Ising model on the maple-leaf lattice: how to share the energy among clusters

The infinite maple-leaf lattice consists of the integer points (x, y) with x + 3y not divisible by 7, with metric R² = x² + xy + y². Each site has a spin σ = ±1, and H = Σ J σᵢσⱼ, counting each pair once, with couplings labelled by symmetry class.

class | R² | example | pairs per site
1 | 1 | (1,0) to (2,0) | 1
1′ | 1 | (1,0) to (0,1) | 1
1″ | 1 | (0,1) to (1,1) | 1/2
2″ | 3 | (1,0) to (0,2) | 1/2

Bound the ground-state energy per site, E₀, for (J₁, J₁′, J₁″, J₂″) = (2, −2, −1, 2), (5, 5, −3, 1) and (5, −2, 3, 1).

With spatial averages C = ⟨σᵢσⱼ⟩, the energy per site is E = J₁C₁ + J₁′C₁′ + (1/2)J₁″C₁″ + (1/2)J₂″C₂″. If a cluster's energy ε averages to E over its symmetry images, then E₀ ≥ min ε. Equal shares divide each coefficient by the number of such terms in the cluster. Optimized shares, from a linear program, move weight between terms that are congruent under the lattice's symmetries. Consistent marginals also allow differences of congruent products that are not in H, which average to zero too. Every bound is checked exactly on all states. The clusters need not be nested, and a site's letter also stands for its value.

sites | cluster | terms in C₁, C₁′, C₁″, C₂″ | states up to symmetry
4 | a (1,0), b (0,1), c (1,1), d (0,2) | 2, 2, 1, 1 | 10
6 | a (1,0), b (2,0), c (0,1), d (1,1), e (−1,2), f (0,2) | 6, 2, 1, 1 | 36
9 | a (1,−1), b (2,−1), c (1,0), d (2,0), e (3,0), f (0,1), g (1,1), k (2,1), l (0,2) | 6, 6, 3, 3 | 176
10 | a (1,−1), b (1,0), c (2,0), d (−1,1), e (0,1), f (1,1), g (2,1), k (−1,2), l (0,2), m (0,3) | 6, 6, 3, 3 | 528

The 6-site cluster can be checked by hand. The table below lists its states up to symmetry and a flip of all spins, with their sums of the terms in C₁, C₁′, C₁″, C₂″, and their energies.
For (2, −2, −1, 2), equal shares for (C₁, C₁′, C₁″, C₂″) are (1/3, −1, −1/2, 1), which gives ε₁ ≥ −19/6. Adding (1/12)(ab + ef) − (1/6)(ad + cf) + (1/12)(bd + ce), which averages to 0, gives ε₁′ ≥ −17/6.
For (5, 5, −3, 1), equal shares are (5/6, 5/2, −3/2, 1/2), which gives ε₂ ≥ −23/3. Adding (1/6)(ab + ef) − (1/3)(ad + cf) + (1/6)(bd + ce), which averages to 0, gives ε₂′ ≥ −7.
For (5, −2, 3, 1), equal shares are (5/6, −1, 3/2, 1/2), which gives ε₃ ≥ −17/3. Adding (1/3)(ab + ef) − (2/3)(ad + cf) + (1/3)(bd + ce), which averages to 0, gives ε₃′ ≥ −13/3.

abcdef | sums of its terms | 6ε₁ | 6ε₁′ | 6ε₂ | ε₂′ | 6ε₃ | 3ε₃′
++++++ | 6, 2, 1, 1 | 3 | 3 | 54 | 9 | 30 | 15
+++++− | 2, 0, 1, −1 | −5 | −4 | −2 | 0 | 16 | 10
++++−+ | 2, 2, 1, 1 | −5 | −7 | 34 | 5 | 10 | 1
++++−− | 2, 0, 1, −1 | −5 | −4 | −2 | 0 | 16 | 10
+++−++ | 2, 0, −1, 1 | 13 | 14 | 22 | 4 | 4 | 4
+++−+− | −2, 2, −1, −1 | −19 | −17 | 26 | 5 | −34 | −13
+++−−+ | −2, 0, −1, 1 | 5 | 4 | 2 | 0 | −16 | −10
+++−−− | −2, 2, −1, −1 | −19 | −17 | 26 | 5 | −34 | −13
++−++− | 2, −2, −1, −1 | 13 | 11 | −14 | −3 | 10 | 1
++−+−+ | 2, 0, −1, 1 | 13 | 14 | 22 | 4 | 4 | 4
++−+−− | 6, −2, −1, −1 | 21 | 21 | 6 | 1 | 30 | 15
++−−++ | −2, −2, 1, 1 | 11 | 13 | −46 | −7 | 14 | 11
++−−+− | −2, 0, 1, −1 | −13 | −14 | −22 | −4 | −4 | −4
++−−−+ | −2, −2, 1, 1 | 11 | 13 | −46 | −7 | 14 | 11
+−+++− | −2, 0, 1, −1 | −13 | −14 | −22 | −4 | −4 | −4
+−++−+ | −2, 2, 1, 1 | −13 | −17 | 14 | 1 | −10 | −13
+−+−+− | −2, 2, −1, −1 | −19 | −17 | 26 | 5 | −34 | −13
+−+−−+ | −2, 0, −1, 1 | 5 | 4 | 2 | 0 | −16 | −10
+−−++− | −2, −2, −1, −1 | 5 | 1 | −34 | −7 | −10 | −13
+−−−−+ | −2, −2, 1, 1 | 11 | 13 | −46 | −7 | 14 | 11

For (2, −2, −1, 2), take σ = −1 only where 2x − y ≡ 1, 2, 3, 11, 12, 13 mod 14 (12-site cell). Its moments (C₁, C₁′, C₁″, C₂″) are (−1/3, 1, −1/3, −1/3), so E₀ ≤ −17/6. The table gives a lowest state of each cluster under equal shares, and its lower bounds. Gaps, in brackets, are relative to the ordering energy (a uniformly random configuration’s energy minus this one’s), 17/6. Consistent marginals gain nothing over optimized shares on these clusters. An entry “same” repeats the bound to its left.

sites | lowest state | equal | optimized
4 | ++−− | −9/2 (59%) | same
6 | +++−+− | −19/6 (12%) | −17/6
9 | +−+−++−−− | −7/2 (24%) | −17/6
10 | ++−++−−+−− | −23/6 (35%) | −17/6

So E₀ = −17/6. On 6 sites equal shares pick +++−+−, which, averaged over the cluster's symmetries, gives ⟨ad⟩ = −1 but ⟨ab⟩ = 0, although these are congruent.

For (5, 5, −3, 1), take σ = −1 only where 2x − y ≡ 1, 2, 5, 6, 10, 11 mod 14 (12-site cell). Its moments are (−1/3, −1, 1/3, 1/3), so E₀ ≤ −7. Gaps, in brackets, are relative to the ordering energy, 7. Consistent marginals gain nothing over optimized shares on these clusters.

sites | lowest state | equal | optimized
4 | +−−+ | −11 (57%) | same
6 | ++−−++ | −23/3 (9.5%) | −7
9 | +−−+−+++− | −8 (14%) | −7
10 | +−−−++−−−+ | −25/3 (19%) | −7

So E₀ = −7.

For (5, −2, 3, 1), take σ = −1 only where 2x − y ≡ 1, 3, 5 mod 7 (6-site cell). Its moments are (−1/3, 1/3, −1, −1), so E₀ ≤ −13/3. Gaps, in brackets, are relative to the ordering energy, 13/3. Consistent marginals gain nothing over optimized shares on these clusters.

sites | lowest state | equal | optimized
4 | ++−− | −9 (108%) | same
6 | +++−+− | −17/3 (31%) | −13/3
9 | +−++++−−− | −19/3 (46%) | −13/3
10 | +++++−−−−− | −5 (15%) | −13/3

So E₀ = −13/3.

The linear programs for the two largest clusters took 0.07 s on 9 sites and 0.2 s on 10 sites.